Is there a complete gap above band 1 of a tetragonal lattice with space group P4̄m2?

An atom in the infinite continuum has H = −∇² + V with

V = 0.4 cos z + 0.3 (cos x + cos y) + 0.3 (cos x sin z − cos y sin z).

The coordinates are the phases bᵢ·r of the cell's reciprocal basis, so ∇² = ∂x² + ∂y² + 0.75∂z², with energies in units of ħ²b₁²/2m. Reciprocal vectors G = (h, j, l) have integer entries, and |G|² = h² + j² + 0.75l². Bound Δ = min E₂(k) − max E₁(k), over the whole Brillouin zone of the primitive cell.

Bounds are rounded outwards (lower ones down, upper ones up), and squared distances are rounded up. Percentages and bounds on Δ come from the printed numbers, unless marked “before rounding” or “by slope”.

Term by term V ≥ −(0.4×1 + 0.3×2 + 0.3×2) = −1.6, and subdividing the cell proves V ≥ v = −1.01. Treated as separate oscillators (uncertified), the wells give Δ ≈ 0.78.

well at (in units of π) | per primitive cell | V | curvatures κ | quanta √(2κ) | lowest level
(1, 1, 1) | 1 | −1.00 | 0.300, 0.300, 0.300 | 0.775, 0.775, 0.775 | 0.16

Symmetry and time reversal leave 1/16 of the zone, a polyhedron with corners Γ = (0, 0, 0), Z = (0, 0, 1/2), X = (1/2, 0, 0), R = (1/2, 0, 1/2), M = (1/2, 1/2, 0) and A = (1/2, 1/2, 1/2), where |k|² ≤ 11/16. Plane waves up to a cutoff give upper bounds. On the rest H(k) ≥ d(G) = (|G| − |k|max)² − 1.01. If every d exceeds 0.6, subtracting Σ V|G⟩⟨G|V/(d − 0.6) over them (Schur) gives a lower matrix, whose levels below 0.6 are lower bounds at every k. Where a coarse search puts the edges, the two matrices give:

G² up to | waves | least d | E₁ at A | E₂ at X
3 | 29 | (√4 − 0.829)² − 1.01 ≈ 0.4 | ≤ 0.1599, no lower bound | ≤ 0.2191, no lower bound
5.75 | 81 | (√6.75 − 0.829)² − 1.01 ≈ 2.1 | [0.1366, 0.1386] | [0.21060, 0.21105]
9.75 | 147 | (√10 − 0.829)² − 1.01 ≈ 4.4 | [0.137583, 0.137642] | [0.2108867, 0.2108917]

With 147 waves, the symmetry points and corners show that Δ ≤ 0.2109 − 0.1375 = 0.0734:

k | levels for V = 0 | E₁ | E₂
Γ | 0, 3/4 (×2) | [−0.2017, −0.2016] | [0.5316, 0.5317]
Z | 3/16 (×2) | [−0.1417, −0.1415] | [0.2309, 0.2310]
X | 1/4 (×2) | [−0.0666, −0.0665] | [0.2108, 0.2109]
R | 7/16 (×4) | [−0.0082, −0.0080] | [0.2625, 0.2626]
M | 1/2 (×4) | [0.0772, 0.0773] | [0.3278, 0.3280]
A | 11/16 (×8) | [0.1375, 0.1377] | [0.3735, 0.3736]

In between, use that H(k) − |k|² is affine in k. Cut the domain into eight cells and freeze the lowest state of each centre. Its energy is at least E₁ and convex in k, so the corners prove E₁ ≤ 0.2693:

corners (worst 6 cells) | top Ritz value there
(1/4, 1/4, 1/4), X, R, A | −0.0116, 0.0048, 0.0502, 0.2693
(1/4, 1/4, 1/4), (1/4, 1/4, 1/2), R, A | −0.0183, −0.0186, 0.0506, 0.2474
(1/4, 1/4, 1/4), (1/2, 1/4, 1/4), M, A | −0.0043, 0.0398, 0.1535, 0.2445
Γ, X, M, (1/4, 1/4, 1/4) | −0.1550, −0.0006, 0.2152, −0.0573
(1/4, 1/4, 1/4), X, M, (1/2, 1/4, 1/4) | −0.0101, −0.0335, 0.1651, 0.0305
Γ, X, R, (1/4, 1/4, 1/4) | −0.1487, 0.0040, 0.1274, −0.0621

For E₂, cut the domain afresh, and in each cell add to the lower matrix a large multiple of the projector on the centre's lowest state. That has rank one, so the least eigenvalue μ is still at most E₂. For any point c, μ − |k − c|² is concave in k, so its least value at the corners bounds the whole cell. With rounded entries this gives E₂ ≥ 0.1203:

corners (worst 6 cells) | μ there | c | squared distance to c | least difference
Γ, Z, R, (1/4, 1/4, 1/4) | 0.4964, 0.1932, 0.1761, 0.3905 | (0.27, 0, 0.5) | 0.2604, 0.0729, 0.0529, 0.1098 | 0.1203
Γ, X, R, (1/4, 1/4, 1/4) | 0.5198, 0.1552, 0.1937, 0.3874 | (0.5, 0, 0.2) | 0.2800, 0.0300, 0.0675, 0.1269 | 0.1252
(1/4, 1/4, 1/4), X, R, A | 0.3639, 0.1983, 0.2479, 0.2890 | (0.5, 0.2, 0.2) | 0.0669, 0.0700, 0.1075, 0.1575 | 0.1283
(1/4, 1/4, 1/4), X, M, A | 0.3766, 0.1979, 0.2650, 0.3037 | (0.5, 0.19, 0.19) | 0.0688, 0.0632, 0.1232, 0.1682 | 0.1347
(1/4, 1/4, 0), X, M, (1/4, 1/4, 1/4) | 0.4185, 0.1748, 0.2406, 0.3821 | (0.5, 0.18, 0) | 0.0674, 0.0324, 0.1024, 0.1143 | 0.1382
Γ, X, (1/4, 1/4, 0), (1/4, 1/4, 1/4) | 0.5303, 0.1400, 0.4252, 0.3856 | X | 0.2500, 0, 0.1250, 0.1719 | 0.1400

Conversely, E₁ ≥ 0.137583 at A and E₂ ≤ 0.2108917 at X, so Δ ≤ 0.0733087. The slack is the distance to that, as a share of its size. Now bisect the worst cell repeatedly, each half keeping its parent's bound if that is better. Here the corner values and distances aren't rounded. For comparison, the last column uses only that √(E + 1.01) has slope at most 1 in k, with at least as many cells.

cells | max E₁ ≤ | min E₂ ≥ | Δ ≥ | slack | time | Δ ≥, by slope
3 + 3 | 0.3359 | 0.1054 | −0.2305 | 414% | 0.2 s | −1.6271
8 + 8 | 0.2693 | 0.1219 | −0.1474 | 301% | 0.6 s | −1.2069
40 + 40 | 0.1496 | 0.1959 | 0.0463 | 37% | 3.4 s | −0.5893
200 + 200 | 0.137642 | 0.210859 | 0.073217 | 0.13% | 12 s | −0.2181

So 0.073217 ≤ Δ ≤ 0.0733087, and the gap is complete. Before rounding, the cutoff's uncertainty in the two levels behind the upper bound makes up 69% of this interval. Discarding the cells whose bounds rule them out puts the maximum within 0.028 of A and the minimum within 0.032 of X, up to symmetry, so the gap is indirect. The oscillator estimate is about 11 times the gap.

The same proof at other depths gives:

V scaled by | max E₁ | min E₂ | Δ
0.25 | [0.5589, 0.5592] | [0.2279, 0.2281] | [−0.3313, −0.3308]
0.5 | [0.4239, 0.4244] | [0.2488, 0.2490] | [−0.1756, −0.1749]
0.75 | [0.2834, 0.2835] | [0.2497, 0.2498] | [−0.0338, −0.0336]
1 | [0.137583, 0.137642] | [0.210859, 0.2108917] | [0.073217, 0.0733087]

The gap opens between 0.75 and 1 times this depth.